Handy–Bessis bounds for the well 0.25x⁶ − 10x³ − 0.1x

A particle on the whole line has H = ½p² + V, with V = 0.25x⁶ − 10x³ − 0.1x and ħ = m = 1. Bound the lowest level, E₀.

Bounds, including derived ones, are rounded outwards (lower ones down, upper ones up). Widths come from the printed numbers.

The lowest state has no node, so μₜ = ∫xᵗψ dx are the moments of a positive measure. For a test function h, (H − E)h = R with
  R = −0.5h″ + (0.25x⁶ − 10x³ − 0.1x − E)h.
At E = E₀, ∫Rψ dx = 0. Taking h = xᵗ gives
  0.25μₜ₊₆ − 10μₜ₊₃ − 0.1μₜ₊₁ − Eμₜ − 0.5t(t − 1)μₜ₋₂ = 0
With μ₀ = 1, in terms of E, μ₁, μ₂, μ₃, μ₄ and μ₅,
  μ₆ = 4E + 0.4μ₁ + 40μ₃
  μ₇ = 4Eμ₁ + 0.4μ₂ + 40μ₄
  μ₈ = 4 + 4Eμ₂ + 0.4μ₃ + 40μ₅
  μ₉ = 160E + 28μ₁ + 1600μ₃ + 4Eμ₃ + 0.4μ₄

Their Hankel matrix must be positive. For instance,
  μ₄μ₆ − μ₅² = 4Eμ₄ + 0.4μ₁μ₄ + 40μ₃μ₄ − μ₅² ≥ 0
Where that fails, some h has R > 0, which the integral above forbids at E₀. At E = −97,
  h = x⁴ − 11x³ + 44.7x² − 79.5x + 52.34
  h″ = 12x² − 66x + 89.4
  R = 0.25x¹⁰ − 2.75x⁹ + 11.175x⁸ − 29.875x⁷ + 123.085x⁶ − 447.1x⁵ + 893.1x⁴ − 1594.87x³ + 4337.85x² − 7683.734x + 5032.28
R is positive, with minimum 0.062 at x ≈ 2.71. As h > 0 too, the local energy E + R/h exceeds E, and E₀ > −97 (Barta).
At E = −87,
  h = x⁶ − 16x⁵ + 105.4x⁴ − 365.7x³ + 704.7x² − 715.28x + 299.002
  h″ = 30x⁴ − 320x³ + 1264.8x² − 2194.2x + 1409.4
  R = 0.25x¹² − 4x¹¹ + 26.35x¹⁰ − 101.425x⁹ + 336.175x⁸ − 1232.92x⁷ + 3820.3505x⁶ − 8449.54x⁵ + 16344.17x⁴ − 34716.39x³ + 60748.028x² − 61162.1602x + 25308.474
R is positive, with minimum 0.011 at x ≈ 2.41. Here h changes sign at x ≈ 2.28 and 3.20. Kept only where h < 0, so that hR < 0, the test function is a trial state of energy below E, so E₀ < −87.
The table has the best bounds found as more moments are used, each with an exactly checked h. Diagonalization guides the search for E. The interval's width is relative to the first excitation energy, E₁ − E₀ ≈ 14.9.

moments up to | matrix size | E₀ | width | seconds
x⁶ | 4 | ≥ −100.4 | — | 0.03
x⁸ | 5 | ≥ −100.4 | — | 0.03
x¹⁰ | 6 | ≥ −95.6 | — | 0.04
x¹² | 7 | [−95.3, −88.8] | 0.44 | 0.05
x¹⁴ | 8 | [−93.6, −90.3] | 0.22 | 0.06
x¹⁶ | 9 | [−93.1, −91.7] | 0.094 | 0.07
x²⁰ | 11 | [−92.63, −92.38] | 0.017 | 0.1
x²⁴ | 13 | [−92.574, −92.530] | 0.0030 | 0.2
x²⁸ | 15 | [−92.562, −92.5534] | 5.8×10⁻⁴ | 0.3
x³² | 17 | [−92.5569, −92.5552] | 1.1×10⁻⁴ | 0.4
x⁴⁰ | 21 | [−92.556041, −92.555970] | 4.8×10⁻⁶ | 0.7

Any positive factor may multiply both the measure and the test function, which changes the recursion. With moments up to x¹⁶, and factors scaled to the diagonalized state's size:

factor | E₀ | width
exp(−0.014x²) | [−93.1, −91.7] | 0.094
exp(−0.04x²) | [−93.03, −91.7] | 0.089
exp(−0.1x²) | [−92.95, −91.5] | 0.097
exp(−0.001x⁴) | [−93.06, −91.7] | 0.091
exp(−0.002x⁴) | [−93.02, −91.7] | 0.089
exp(−0.006x⁴) | [−92.90, −91.7] | 0.081

With the factor exp(−0.006x⁴),
  R = −0.5h″ + 0.024x³h′ + (0.249712x⁶ − 10x³ + 0.036x² − 0.1x − E)h
  0.249712μₜ₊₆ − 10μₜ₊₃ + 0.012(2t + 3)μₜ₊₂ − 0.1μₜ₊₁ − Eμₜ − 0.5t(t − 1)μₜ₋₂ = 0
At E = −96,
  h = x⁶ − 10x⁵ + 40x⁴ − 100x³ + 224x² − 375x + 271.4
  h′ = 6x⁵ − 50x⁴ + 160x³ − 300x² + 448x − 375
  h″ = 30x⁴ − 200x³ + 480x² − 600x + 448
  R = 0.249712x¹² − 2.49712x¹¹ + 9.98848x¹⁰ − 34.9712x⁹ + 156.115488x⁸ − 495.302x⁷ + 1170.0518368x⁶ − 3214.8x⁵ + 7603.816x⁴ − 12258.9x³ + 21311.2704x² − 35727.14x + 25830.4
R is positive, with minimum 0.18 at x ≈ 2.72. Also h > 0, so E₀ > −96.
At E = −90.6,
  h = x⁸ − 18x⁷ + 139x⁶ − 601x⁵ + 1591x⁴ − 2642.6x³ + 2696.37x² − 1554.55x + 392.46
  h′ = 8x⁷ − 126x⁶ + 834x⁵ − 3005x⁴ + 6364x³ − 7927.8x² + 5392.74x − 1554.55
  h″ = 56x⁶ − 756x⁵ + 4170x⁴ − 12020x³ + 19092x² − 15855.6x + 5392.74
  R = 0.249712x¹⁴ − 4.494816x¹³ + 34.709968x¹² − 160.076912x¹¹ + 577.519792x¹⁰ − 2053.6609312x⁹ + 6800.73594544x⁸ − 18036.6457896x⁷ + 39359.51397152x⁶ − 81480.8008x⁵ + 158095.85508x⁴ − 237697.07x³ + 234914.70556x² − 132953.676x + 32860.506
R is positive, with minimum 0.011 at x ≈ 2.91. Here h changes sign at x ≈ 2.19 and 3.14, so E₀ < −90.6.

moments up to | E₀ with this factor | width | seconds
x⁶ | ≥ −100.2 | — | 0.02
x⁸ | [−100.0, 88.3] | 13 | 0.07
x¹⁰ | [−95.7, −26.0] | 4.7 | 0.06
x¹² | [−94.8, −87.9] | 0.46 | 0.06
x¹⁴ | [−93.8, −91.1] | 0.18 | 0.07
x¹⁶ | [−92.90, −91.7] | 0.081 | 0.08
x²⁰ | [−92.62, −92.42] | 0.013 | 0.1
x²⁴ | [−92.576, −92.542] | 0.0023 | 0.2
x²⁸ | [−92.5601, −92.5541] | 4.0×10⁻⁴ | 0.3
x³² | [−92.55639, −92.5552] | 8.0×10⁻⁵ | 0.4
x⁴⁰ | [−92.556029, −92.555984] | 3.0×10⁻⁶ | 0.7

E₀ is concave in the coefficient of x⁶ in V, with slope ⟨x⁶⟩. The same method gives E₀ ≥ −93.352194 at 0.248 and E₀ ≥ −91.772575 at 0.252. The chords to E₀ ≤ −92.555984 at 0.25 put ⟨x⁶⟩ in [391.7, 398.2], and diagonalization gives 394.9.

Let E* be the lowest level for V = 0.25x⁶ − 10x³ − 0.05x. With test functions exp(−0.006x⁴) h,
  R = −0.5h″ + 0.024x³h′ + (0.249712x⁶ − 10x³ + 0.036x² − 0.05x − E)h
  0.249712μₜ₊₆ − 10μₜ₊₃ + 0.012(2t + 3)μₜ₊₂ − 0.05μₜ₊₁ − Eμₜ − 0.5t(t − 1)μₜ₋₂ = 0
  μ₆ = (62500E + 3125μ₁ − 2250μ₂ + 625000μ₃)/15607
  μ₇ = (62500Eμ₁ + 3125μ₂ − 3750μ₃ + 625000μ₄)/15607
  μ₈ = (62500 + 62500Eμ₂ + 3125μ₃ − 5250μ₄ + 625000μ₅)/15607
At E = −97,
  h = x⁴ − 11x³ + 44.6x² − 79x + 51.77
  h′ = 4x³ − 33x² + 89.2x − 79
  h″ = 12x² − 66x + 89.2
  R = 0.249712x¹⁰ − 2.746832x⁹ + 11.1371552x⁸ − 29.727248x⁷ + 123.05959024x⁶ − 447.238x⁵ + 891.2964x⁴ − 1591.67x³ + 4326.01372x² − 7632.5885x + 4977.09
R is positive, with minimum 0.055 at x ≈ 2.72. Also h > 0, so E* > −97.
At E = −86,
  h = x⁶ − 16.4x⁵ + 110.6x⁴ − 392.4x³ + 772.5x² − 800.6x + 341.65
  h′ = 6x⁵ − 82x⁴ + 442.4x³ − 1177.2x² + 1545x − 800.6
  h″ = 30x⁴ − 328x³ + 1327.2x² − 2354.4x + 1545
  R = 0.249712x¹² − 4.0952768x¹¹ + 27.6181472x¹⁰ − 107.9869888x⁹ + 357.08252x⁸ − 1308.5278272x⁷ + 4110.7333048x⁶ − 9183.3092x⁵ + 17587.11x⁴ − 37085.561x³ + 65823.7294x² − 67691.4825x + 28609.4
R is positive, with minimum 0.029 at x ≈ 2.38. Here h changes sign at x ≈ 2.24 and 3.12, so E* < −86.
Moments up to x⁴⁰ put E* in [−92.422112, −92.422066], and E* − E₀ in [0.133872, 0.133963].